Moment hierarchy for a compass-type model on an eight-coordinated tetragonal net, K = (1, 1)

Spins 1/2 with Pauli matrices σ = (X, Y, Z) sit on an infinite eight-coordinated tetragonal net. Its 3D cell has four sites (A1 to A4), and A2(0,−1,1) is A2 shifted by (0,−1,1) cells. Each cell's 16 bonds form two symmetry classes:
class 1, K₁ = 1: x-bonds A1–A2(0,−1,1), A1–A2(0,−1,−1), A1–A4, A1–A4(0,0,2), A2–A3, A2–A3(0,0,2), A3–A4(0,1,1), A3–A4(0,1,−1) (making one-dimensional strands)
class 2, K₂ = 1: y-bonds A1–A2, A1–A2(0,0,1), A1–A4(1,0,0), A1–A4(1,0,1), A2–A3(1,0,0), A2–A3(1,0,1), A3–A4, A3–A4(0,0,−1) (making one-dimensional strands)
H = Σ K σᵞᵢσᵞⱼ counts each bond once. Here γ is the bond's own axis. Bound the ground-state energy per site, e.

Bounds and proved ranges are rounded outwards (lower ends down, upper ends up). Gaps and percentages come from the printed numbers.

Let k₁, k₂ be the means of ⟨σᵞσᵞ⟩ over each class. Then e = 2k₁ + 2k₂. Squares give a first bound. Products are symmetrized, so that anticommuting strings cancel, and a string outside H is bounded by ±1.
Call A1 site 0 and A4, A2(0,−1,1), A2(0,−1,−1), A4(0,0,2), A2, A2(0,0,1), A4(1,0,0), A4(1,0,1) sites 1 to 8, with T₁ = X₀X₁+X₀X₂+X₀X₃+X₀X₄ and T₂ = Y₀Y₅+Y₀Y₆+Y₀Y₇+Y₀Y₈. For V = 5.7 + T₁ + T₂,
  0 ≤ V² = 32.49 + 11.4 T₁ + 11.4 T₂ + T₁² + 2T₁T₂ + T₂².
On average T₁ = 4k₁, T₂ = 4k₂, T₁² ≤ 16, T₁T₂ = 0 and T₂² ≤ 16, so 45.6 k₁ + 45.6 k₂ ≥ −64.49.
Multiplying by 0.04386 gives e ≥ −2.82854 + R, with the remainder R = −0.00002 k₁ − 0.00002 k₂ (rounded away from zero). Since k₁ ≤ 1 and k₂ ≤ 1, R ≥ −0.00004. So e ≥ −2.8286.

Any state bounds e from above. These repeat a unit along the given cell vectors, perhaps with commuting or disjoint gates on top, so that interval arithmetic can evaluate them on the infinite lattice.
optimized unit | repeated by | e ≤
four unentangled spins | (1,0,0) (0,1,0) (0,0,1) | −2 + 10⁻⁶
four spins with 16 commuting gates exp(−iθSᶻSᶻ), one a bond, in local axes | (1,0,0) (0,1,0) (0,0,1) | −2.1221
one 16-site cluster | (1,1,−1) (1,0,1) (0,1,2) | −2.1037
one 12-site cluster joined by three 4-site gates | (1,0,1) (1,0,−2) (0,1,2) | −2.1134

The matrix ⟨P†Q⟩ over any list of operators is positive semidefinite in every state. A ground state averaged over symmetries keeps its energy, so entries can be equated under translations and 16 point operations, and many vanish or coincide by spin symmetries and time reversal. Optimizing over the remaining entries, or moments, is a semidefinite program, whose dual certificate is verified in interval arithmetic. The list is centred on A1, with 1 included, and reach is the sum of an operator's sites' distances from the centre, in bonds. For example, with A1, A4, A2, A2(0,−1,1) as sites 0 to 3, the matrix's real part includes
P \ Q | X₀ | X₁ | X₃ | iZ₀Y₂
X₀ | 1 | k₁ | k₁ | k₂
X₁ | k₁ | 1 | ⟨X₁X₃⟩ | 0
X₃ | k₁ | ⟨X₁X₃⟩ | 1 | 0
iZ₀Y₂ | k₂ | 0 | 0 | 1

rung | operators added (how many) | moments | e ≥ | relative gap to −2.1221 | uncertified k₁, k₂ | seconds
1 | X, Y, Z to reach 1 (27); H's own bond strings to reach 1 (8) | 10 | −2.8285 | 33% | −0.71, −0.71 | <0.1
2 | X, Y, Z to reach 3 (381); H's own bond strings to reach 3 (64) | 265 | −2.8285 | 33% | −0.71, −0.71 | 0.1
3 | other Pauli strings on bonds to reach 3 (512) | 400 | −2.2633 | 6.7% | −0.55, −0.58 | 0.3
4 | products of spins two steps apart to reach 2 (558) | 967 | −2.2242 | 4.8% | −0.54, −0.57 | 0.8
5 | three-spin products to reach 3 (2268) | 1240 | −2.2199 | 4.6% | −0.54, −0.57 | 2
6 | H's own bond strings to reach 5 (280); other Pauli strings on bonds to reach 5 (2240) | 3163 | −2.2088 | 4.1% | −0.53, −0.58 | 18
Three-spin products live on connected triples.

Starting from rung 5's −2.2199, each group of operators is either dropped or extended by one shell, and the extensions' gains were used to choose rung 6:
operators | e ≥ if dropped | next reach (how many) | moments | e ≥ if extended
X, Y, Z | −2.2351 | not run | – | –
H's own bond strings | −2.2199 | 5 (280) | 2781 | −2.2169
other Pauli strings on bonds | −2.2338 | 5 (2240) | 1622 | −2.2105
products of spins two steps apart | −2.2407 | not run | – | –
three-spin products | −2.2242 | not run | – | –
Dropping products of spins two steps apart costs most, 0.0208 or 21% of that rung's gap. Of the extensions that were run, that of other Pauli strings on bonds gains most, 0.0094 or 9.6% of that rung's gap.

Rung 6 raises the −2.8286 worked out above to −2.2088, with a separate certificate that isn't printed. So −2.2088 ≤ e ≤ −2.1221, which is 0.1221 to 0.2088 below the unentangled state's −2. Minimizing and maximizing a mean under rung 5 and e ≤ −2.1221 bounds it too.
symmetry-averaged mean | rung 6, uncertified | best trial state | proved range
k₁ | −0.526 | −0.942 | −0.973 to −0.088
k₂ | −0.578 | −0.119 | −0.973 to −0.088

At other values of K₂, rung 5 and a state with commuting gates, its repeating unit and angles chosen afresh for each row, give these bounds, beside the rung's uncertified means:
K₂ | e ≥ | e ≤ | relative gap | k₁ | k₂
0.25 | −2.0081 | −2.0078 | 0.015% | −1.00 | −0.03
0.5 | −2.0344 | −2.0310 | 0.17% | −0.98 | −0.07
0.75 | −2.0870 | −2.0693 | 0.86% | −0.93 | −0.15
1.25 | −2.6290 | −2.5985 | 1.2% | −0.17 | −0.91
1.5 | −3.0981 | −3.0824 | 0.51% | −0.12 | −0.96
2 | −4.0685 | −4.0621 | 0.16% | −0.07 | −0.98